The electron repulsion of fluoroacetylene from energy bounds alone

Fluoroacetylene, HCCF, is linear, in the order H–C–C′–F along z. It has C–H = 1.07 Å, C–C′ = 1.20 Å and C′–F = 1.28 Å. Ĥ is the Coulomb Hamiltonian of 10 electrons (12 more are frozen) in 9 orbitals: 1π⁴ 7σ² 2π⁴ of Hartree–Fock (RHF) in cc-pVDZ, and the lowest 4 of the 5 virtual combinations closest to the STO-3G space. Its rounded integrals define a finite-basis problem, not the continuum one. Energies are in mEh, with totals counted from E(RHF) = −175.656 Eh. The Fock levels are 1π −755 (88% on F), 7σ −717 (54% on C), 2π −414 (52% on C), 3π 339 (49% on C′), 8σ 393 (48% on C′) and 9σ 609 (40% on H). Percentages are uncertified weights of orbitals on atoms and, below, of vectors in excitations i → a of the RHF determinant (only the largest are listed).

ψ is the lowest of 1386 ¹A₁ states (in C₂v), and A is the electron repulsion, Σ1/r_ij over pairs of the 10 active electrons (in Eh). Operators are projected on these states. Enclose ⟨A⟩ in ψ from the concavity of the lowest energy of Ĥ + λA, using a sharp floor under the second level and these trial states, found anew at each λ in fixed orbitals: configuration interaction truncated by excitation rank. Bounds are rounded outwards. Widths are taken from the printed bounds; other table entries, intermediate steps and diagnostics use unrounded values.

As exceptions, the worked example's bounds on ⟨A⟩, its δ, each λ* and ratios quoted in the text come from the printed numbers. The Ritz bound U is rounded up, and Temple's L down.

The RHF value is 17.4. A's spectrum lies between A₋ = 15.81 and A₊ = 23.88. With ψ as a trial state, the lowest ¹A₁ level of Ĥ + λ(A − 17.4) obeys E₀(λ) ≤ E₀(0) + λ(⟨A⟩ − 17.4). So ⟨A⟩ is enclosed by a Ritz bound U ≥ E₀(0) and Temple's L = E − σ²/(β − E) ≤ E₀(±λ), where E and σ are a trial state's mean energy and spread. β is the second level (at λ = 0, 97% 2π → 3π) rounded down, and is proved by an untimed Cholesky factorization after lifting the lowest state. λ is in mEh per Eh.

CISDT (280 functions) has U = −79.9. At λ = 200, L = −125.22 − 105.04²/(298 + 125.22) ≈ −151.3, so ⟨A⟩ ≥ 17.4 + (−151.3 + 79.9)/200 ≈ 17.04. At λ = −200, L = −79.92 − 60.956²/(266 + 79.92) ≈ −90.7, so ⟨A⟩ ≤ 17.4 + (−79.9 + 90.7)/200 ≈ 17.46.
λ | E | σ | β | L | ⟨A⟩
−1000 | −1067.9 | 421 | −1220 | none | –
−500 | −173.2 | 40.3 | 102 | −179.1 | ≤ 17.60
−200 | −79.9 | 61.0 | 266 | −90.7 | ≤ 17.46
−100 | −74.1 | 74.1 | 293 | −89.1 | ≤ 17.50
−50 | −75.5 | 80.3 | 302 | −92.7 | ≤ 17.66
0 | −79.9 | 86.1 | 307 | −99.1 | –
50 | −87.1 | 91.4 | 310 | −108.2 | ≥ 16.83
100 | −97.1 | 96.2 | 309 | −120.0 | ≥ 16.99
200 | −125.2 | 105 | 298 | −151.3 | ≥ 17.04
500 | −268.5 | 135 | 182 | −309.2 | ≥ 16.94
1000 | −665.0 | 243 | −252 | −807.8 | ≥ 16.67

Summed over excited states, the uncertified curvature −E₀″(0) is χ = 2×0.200²/632 (59% 2π → 3π) + 2×0.397²/754 (63% 7σ → 8σ) + 2×0.251²/801 (74% 1π → 3π) + 2×0.394²/980 (72% 7σ → 9σ) + … ≈ 0.00112. If the uncertainty δ = U − L(0) = 19.2 and χ stayed constant, ±λ would give a width of 2δ/λ + χλ, which is least, 0.41, at λ* = √(38.4/0.00112) ≈ 190. Of the actual 0.42, rounding aside, about 55% comes from curvature, 37% from the errors of L and the rest from the error of U. Upper bounds E cannot replace L: doing so at λ = ±5 would claim [17.2810, 17.2867], and miss the true 17.2772.

For each trial space, trying round λ in a range set by λ*, the excitation gap and A's spread, and with the width in units of 0.122, the distance from RHF's 17.399 to the uncertified true 17.277:
trial | dimension | ms each | δ | λ* | best λ tried | lower | upper | width
RHF | 1 | <0.1 | 380 | 820 | ±200 | A₋ | 19.2 | 28
CISD | 68 | 0.5 | 23 | 200 | ±200 | 16.93 | 17.51 | 4.8
CISDT | 280 | 3 | 19 | 190 | ±200 | 17.04 | 17.46 | 3.4
CISDTQ | 726 | 36 | 0.44 | 28 | ±20 | 17.241 | 17.309 | 0.56
CISDTQ5 | 1128 | 130 | 0.26 | 22 | ±20 | 17.252 | 17.301 | 0.40
CISDTQ56 | 1339 | 220 | 0.00050 | 0.94 | ±1 | 17.2761 | 17.2783 | 0.018

From CISDT to CISDTQ56, δ shrinks 38000-fold and the width 190-fold. The RHF value, 17.39898, is first excluded by CISDTQ, and CISDTQ56 proves that correlation in this space lowers ⟨A⟩ by 0.1206 to 0.1229 Eh.

Varying C–C′, with new orbitals but λ kept near its best value above, CISDTQ56 gives:
C–C′ | RHF value | β − U | δ | λ | lower | upper
1.00 Å | 17.97 | 533 | 0.00018 | ±0.5 | 17.8537 | 17.8551
1.20 Å | 17.4 | 390 | 0.00050 | ±1 | 17.2761 | 17.2783
1.40 Å | 17.08 | 294 | 0.0013 | ±2 | 16.9482 | 16.9520
1.60 Å | 16.89 | 230 | 0.0039 | ±2 | 16.7454 | 16.7523
1.90 Å | 16.53 | 122 | 0.067 | ±5 | 16.359 | 16.396

So ⟨A⟩ falls at each step from 1.00 Å to 1.90 Å.